33 particles with the Riesz repulsion 1/r⁶ in a periodic 2D cell

33 identical classical particles lie in a periodic cell of area 33, which is a rhombus with cos γ = 1/4. They and their images interact by v(r) = 1/r⁶. Enclose e₀, the least value of the energy per particle e.

Bounds, including those on the frustration, are rounded outwards (lower ones down, upper ones up). Gaps come from the printed bounds.

The edges are 5.838, 5.838, and the wave exp(2πik·x) with indices (n₁ n₂) has k² = q/63.904, where q = 2n₁² + 2n₂² − n₁n₂. Take Ewald's split v = s + w with s = ∫ exp(−τr²) τ² dτ/Γ(3) over τ > π, and let a hat denote the Fourier transform. Then e = b + ½ Σ s(r) + ½ Σ m ŵ(k). The first sum is over a particle's partners and images, averaged over particles, and the second over k ≠ 0, with m = |Σ exp(2πik·x)|²/1089. The constant is b = [ŵ(0) − w(0)]/2 = 1.2919. Both sums are nonnegative, so e₀ ≥ 1.291.

A Bravais lattice fits if its reciprocal basis has integer indices with determinant ±33. The best found are:
basis | q | first three r (partners) | ½ Σ s | ½ Σ m ŵ | e, at most
(1 6) (6 3) | 68, 72 | 1.032 (2), 1.061 (2), 1.14 (2) | 0.614 | 0.205 | 2.111
(4 −3) (3 6) | 62, 72 | 0.985 (2), 1.061 (2), 1.219 (2) | 0.719 | 0.224 | 2.235
(5 4) (2 −5) | 62, 68 | 0.985 (2), 1.032 (2), 1.294 (2) | 0.767 | 0.234 | 2.293
(5 −1) (3 6) | 57, 72 | 0.944 (2), 1.061 (2), 1.37 (2) | 0.894 | 0.255 | 2.441
None of 304 numerical descents beats the first.

Following Delsarte and Yudin, move a function g(x) = Σ g_k cos(2πk·x)/33 from the first sum to the second. Both stay nonnegative if g lies below s summed over images and g_k ≥ −ŵ(k), and the bound rises by [g₀ − g(0)]/2. Linear programs find g, and Taylor bounds on boxes prove the inequality. Gaps are relative to the 0.819 between b and the upper bound. Unused waves have g_k = 0, so their ½ Σ m ŵ is dropped, which is listed for the best trial on the same scale. The relaxed (dual) optimum can give an unused wave an impossible m ≤ −0.002, and the first with k² < 5.5 is named.
q up to | waves | lower bound | gap | dropped | violated | seconds
20 | 36 | 1.387 | 88% | 25% | m(3 −1) = −0.57 | 0.3
38 | 66 | 1.759 | 43% | 25% | m(3 −3) = −0.16 | 0.3
68 | 114 | 1.861 | 31% | 14% | m(6 4) = −0.037 | 0.5
138 | 230 | 2.069 | 5.1% | under 0.1% | m(7 7) = −0.20 | 0.7
212 | 348 | 2.081 | 3.7% | under 0.1% | m(11 3) = −0.10 | 0.9
320 | 524 | 2.081 | 3.7% | under 0.1% | m(9 −7) = −0.11 | 1.9
So 2.081 ≤ e₀ ≤ 2.111.

Some waves of the best certificate, with m averaged over those related by symmetry (uncertified; 0 means zero within the solvers' tolerance):
indices | number | q | k | ŵ | ŵ + g_k | m, relaxed | m, trial
(1 0) | 4 | 2 | 0.177 | 6.47 | 10.7 | 0 | 0
(1 1) | 2 | 3 | 0.217 | 5.95 | 9.98 | 0 | 0
(1 −1) | 2 | 5 | 0.280 | 5.07 | 8.63 | 0 | 0
(5 0) | 4 | 50 | 0.885 | 0.266 | 0.191 | 0 | 0
(5 3) | 4 | 53 | 0.911 | 0.222 | 0.134 | 0 | 0
(5 −1) | 4 | 57 | 0.944 | 0.175 | 0.060 | 0 | 0
(4 −3) | 4 | 62 | 0.985 | 0.131 | 0.016 | 0 | 0
(5 4) | 4 | 62 | 0.985 | 0.131 | 0.022 | 0 | 0
(5 −2) | 4 | 68 | 1.032 | 0.0922 | 0 | 0.19 | 0
(6 1) | 4 | 68 | 1.032 | 0.0922 | 0 | 0.13 | 0.50
(6 2) | 4 | 68 | 1.032 | 0.0922 | 0 | 0.015 | 0
(6 0) | 4 | 72 | 1.061 | 0.0732 | 0 | 0.25 | 0
(6 3) | 4 | 72 | 1.061 | 0.0732 | 0 | 0.22 | 0.50
(5 5) | 2 | 75 | 1.083 | 0.0616 | 0 | 0.43 | 0
(4 −4) | 2 | 80 | 1.119 | 0.0463 | 0 | 0.17 | 0
(6 −1) | 4 | 80 | 1.119 | 0.0463 | 0 | 0.24 | 0
(6 4) | 4 | 80 | 1.119 | 0.0463 | 0 | 0.12 | 0
(5 −3) | 4 | 83 | 1.140 | 0.0390 | 0 | 0.068 | 0.50
(6 −2) | 4 | 92 | 1.200 | 0.0234 | 0.017 | 0 | 0
(6 5) | 4 | 92 | 1.200 | 0.0234 | 0.016 | 0 | 0
(9 7) | 4 | 197 | 1.756 | 7.73×10⁻⁵ | 0.0020 | 0 | 0.50
Over all waves, and from unrounded values, the trial's ½ Σ (ŵ + g_k) m is 9% of the gap, with 7% from (9 7), and its pairs' s − g is the rest.

The infinite triangular crystal has e = 2.0706. This cell provably frustrates it, by between 0.010 and 0.041 per particle.